A sum of squares for the Ising model in a tilted field on an infinite chain with bonds up to third neighbours

Each site has a spin ½ with Pauli matrices X, Y, Z, and a string is a product of these. H is the sum of h over all shifts of the site numbers. Enclose the ground-state energy per site, e₀, for
  (a) h = −3Z₁Z₂ − 3Z₁Z₃ − 3Z₁Z₄ − 3X₁ − Z₁
  (b) h = −Z₁Z₂ − Z₁Z₃ − Z₁Z₄ − 2X₁ − 2Z₁
  (c) h = 4Z₁Z₂ + 2Z₁Z₃ + 4Z₁Z₄ − 3X₁ − 2Z₁

Bounds are rounded outwards (lower ones down, upper ones up). Unless stated otherwise, percentages come from the rounded numbers as printed.

(a) Giving each term its own lowest eigenvalue, e₀ ≥ −13. The aim is to write the energy as a constant plus squares A†A, whose means cannot be negative. H is unchanged by shifts. Average the ground state over them, and write ≃ between operators that then have equal means. In A†A, two strings with real coefficients leave a cross term only if they commute, and a relative factor i reverses that. Take
  A₁ = X₁ + iY₁ + iZ₁Y₄
    A₁†A₁ = 3 − 2Z₁ + 2Y₁Y₄
  A₂ = 11 − 4Z₁Z₃ − X₁ − 6Z₂Z₃ − 2X₃ + 2iY₄ + iY₂Z₄ − 2iZ₂Y₄
    A₂†A₂ = 187 − 88Z₁Z₃ − 22X₁ − 132Z₂Z₃ − 44X₃ + 48Z₁Z₂ + 12X₁Z₂Z₃ + 4X₁X₃ − 12X₂Z₃Z₄ − 8Z₂ − 4X₂X₄ ≃ 187 − 88Z₁Z₃ − 66X₁ − 84Z₁Z₂ − 8Z₁
  A₃ = 6Z₁Z₃ − 6Z₃Z₄ − iY₁Z₃ + iZ₃Y₄
    A₃†A₃ = 74 − 72Z₁Z₄ − 12X₁ − 12X₄ − 2Y₁Y₄ ≃ 74 − 72Z₁Z₄ − 24X₁ − 2Y₁Y₄
Let W = A₁†A₁ + A₂†A₂ + A₃†A₃, and compare it with the energy term by term:
operator | coefficient in W | in 30h
Z₁Z₂ | −84 | −90
Z₁Z₃ | −88 | −90
Z₁Z₄ | −72 | −90
X₁ | −66 − 24 = −90 | −90
Z₁ | −2 − 8 = −10 | −30
Y₁Y₄ | 2 − 2 = 0 | 0
1 | 3 + 187 + 74 = 264 | 0
So 30h ≃ W − 264 − 6Z₁Z₂ − 2Z₁Z₃ − 18Z₁Z₄ − 20Z₁. As ⟨W⟩ ≥ 0 and no string's mean exceeds 1 in size, e₀ ≥ (−264 − 6 − 2 − 18 − 20)/30 = −31/3 ≥ −10.3334.

For an upper bound, take the state (unnormalized, with Z = 1 on ↑), repeated every two sites:
  7|↑↑⟩ + |↑↓⟩ + |↓↑⟩ on sites 1 and 2, with ⟨X₁⟩ = ⟨X₂⟩ = 14/51, ⟨Z₁⟩ = ⟨Z₂⟩ = 49/51, ⟨Z₁Z₂⟩ = 47/51
A term's mean is the product of its parts' means in the blocks. The terms of h and of its shift by 1 give e₀ ≤ [−3·(47/51) − 3·(49/51)·(49/51) − 3·(49/51)·(49/51) − 3·(14/51) − 49/51 − 3·(49/51)·(49/51) − 3·(49/51)·(49/51) − 3·(49/51)·(49/51) − 3·(14/51) − 49/51]/2 = −2916/289 ≤ −10.0899.

Hence −10.3334 ≤ e₀ ≤ −10.0899, a gap of 2.4% of the trial energy's depth below the spectrum's mean (at 0). A ring of 12 sites gives −10.237 (uncertified). Of the unrounded lower bound's slack in that ring, in shares rounded to add up, the squares in turn hold 36%, 33%, under 1%, and the leftover terms 31%.

(b) Term by term, e₀ ≥ −7. Average as before. Take
  A₁ = 1 − 6Z₁Z₃ + Z₂Z₃ + Z₃Z₄ + 3Z₃ + 2iY₁Z₃
    A₁†A₁ = 52 − 12Z₁Z₃ + 2Z₂Z₃ + 2Z₃Z₄ + 6Z₃ − 12Z₁Z₂ − 12Z₁Z₄ − 36Z₁ − 24X₁ + 2Z₂Z₄ + 6Z₂ + 6Z₄ ≃ 52 − 10Z₁Z₃ − 8Z₁Z₂ − 18Z₁ − 12Z₁Z₄ − 24X₁
Let W = A₁†A₁:
operator | in W | in 12h
Z₁Z₂ | −8 | −12
Z₁Z₃ | −10 | −12
Z₁Z₄ | −12 | −12
X₁ | −24 | −24
Z₁ | −18 | −24
1 | 52 | 0
So 12h ≃ W − 52 − 4Z₁Z₂ − 2Z₁Z₃ − 6Z₁. Thus e₀ ≥ (−52 − 4 − 2 − 6)/12 = −16/3 ≥ −5.3334.

For an upper bound, take these blocks side by side, repeated every two sites:
  7|↑⟩ + |↓⟩ on site 1, with ⟨X₁⟩ = 7/25, ⟨Z₁⟩ = 24/25
  7|↑⟩ + |↓⟩ on site 2, with ⟨X₂⟩ = 7/25, ⟨Z₂⟩ = 24/25
The terms of h and of its shift by 1 give e₀ ≤ [−(24/25)·(24/25) − (24/25)·(24/25) − (24/25)·(24/25) − 2·(7/25) − 2·(24/25) − (24/25)·(24/25) − (24/25)·(24/25) − (24/25)·(24/25) − 2·(7/25) − 2·(24/25)]/2 = −5.2448.

Hence −5.3334 ≤ e₀ ≤ −5.2448, a gap of 1.7% of the trial energy's depth below the spectrum's mean (at 0). A ring of 12 sites gives −5.249.

(c) Term by term, e₀ ≥ −15. Average as before. Take
  A₁ = 2 + Z₁Z₂ + Z₁Z₄ − X₁
    A₁² = 7 + 4Z₁Z₂ + 4Z₁Z₄ − 4X₁ + 2Z₂Z₄ ≃ 7 + 4Z₁Z₂ + 4Z₁Z₄ − 4X₁ + 2Z₁Z₃
  A₂ = 6 + 3Z₁Z₄ + 3Z₃Z₄ − 2X₄ − Z₄
    A₂² = 59 + 36Z₁Z₄ + 36Z₃Z₄ − 24X₄ − 12Z₄ + 18Z₁Z₃ − 6Z₁ − 6Z₃ ≃ 59 + 36Z₁Z₄ + 36Z₁Z₂ − 24X₁ − 24Z₁ + 18Z₁Z₃
Let W = 3A₁² + A₂²:
operator | in W | in 12h
Z₁Z₂ | 3·4 + 36 = 48 | 48
Z₁Z₃ | 3·2 + 18 = 24 | 24
Z₁Z₄ | 3·4 + 36 = 48 | 48
X₁ | 3·(−4) − 24 = −36 | −36
Z₁ | −24 | −24
1 | 3·7 + 59 = 80 | 0
So 12h ≃ W − 80. As ⟨W⟩ ≥ 0, e₀ ≥ −20/3 ≥ −6.6667.

For an upper bound, take the state, repeated every two sites:
  |↑↑⟩ + 7|↓↑⟩ + |↓↓⟩ on sites 1 and 2, with ⟨X₁⟩ = ⟨X₂⟩ = 14/51, ⟨Z₁⟩ = −49/51, ⟨Z₂⟩ = 49/51, ⟨Z₁Z₂⟩ = −47/51
The terms of h and of its shift by 1 give e₀ ≤ [4·(−47/51) + 2·(−49/51)·(−49/51) + 4·(−49/51)·(49/51) − 3·(14/51) − 2·(−49/51) + 4·(49/51)·(−49/51) + 2·(49/51)·(49/51) + 4·(49/51)·(−49/51) − 3·(14/51) − 2·(49/51)]/2 ≤ −6.3590.

Hence −6.6667 ≤ e₀ ≤ −6.3590, a gap of 4.8% of the trial energy's depth below the spectrum's mean (at 0). A ring of 12 sites gives −6.389. The squares hold 33%, 67%.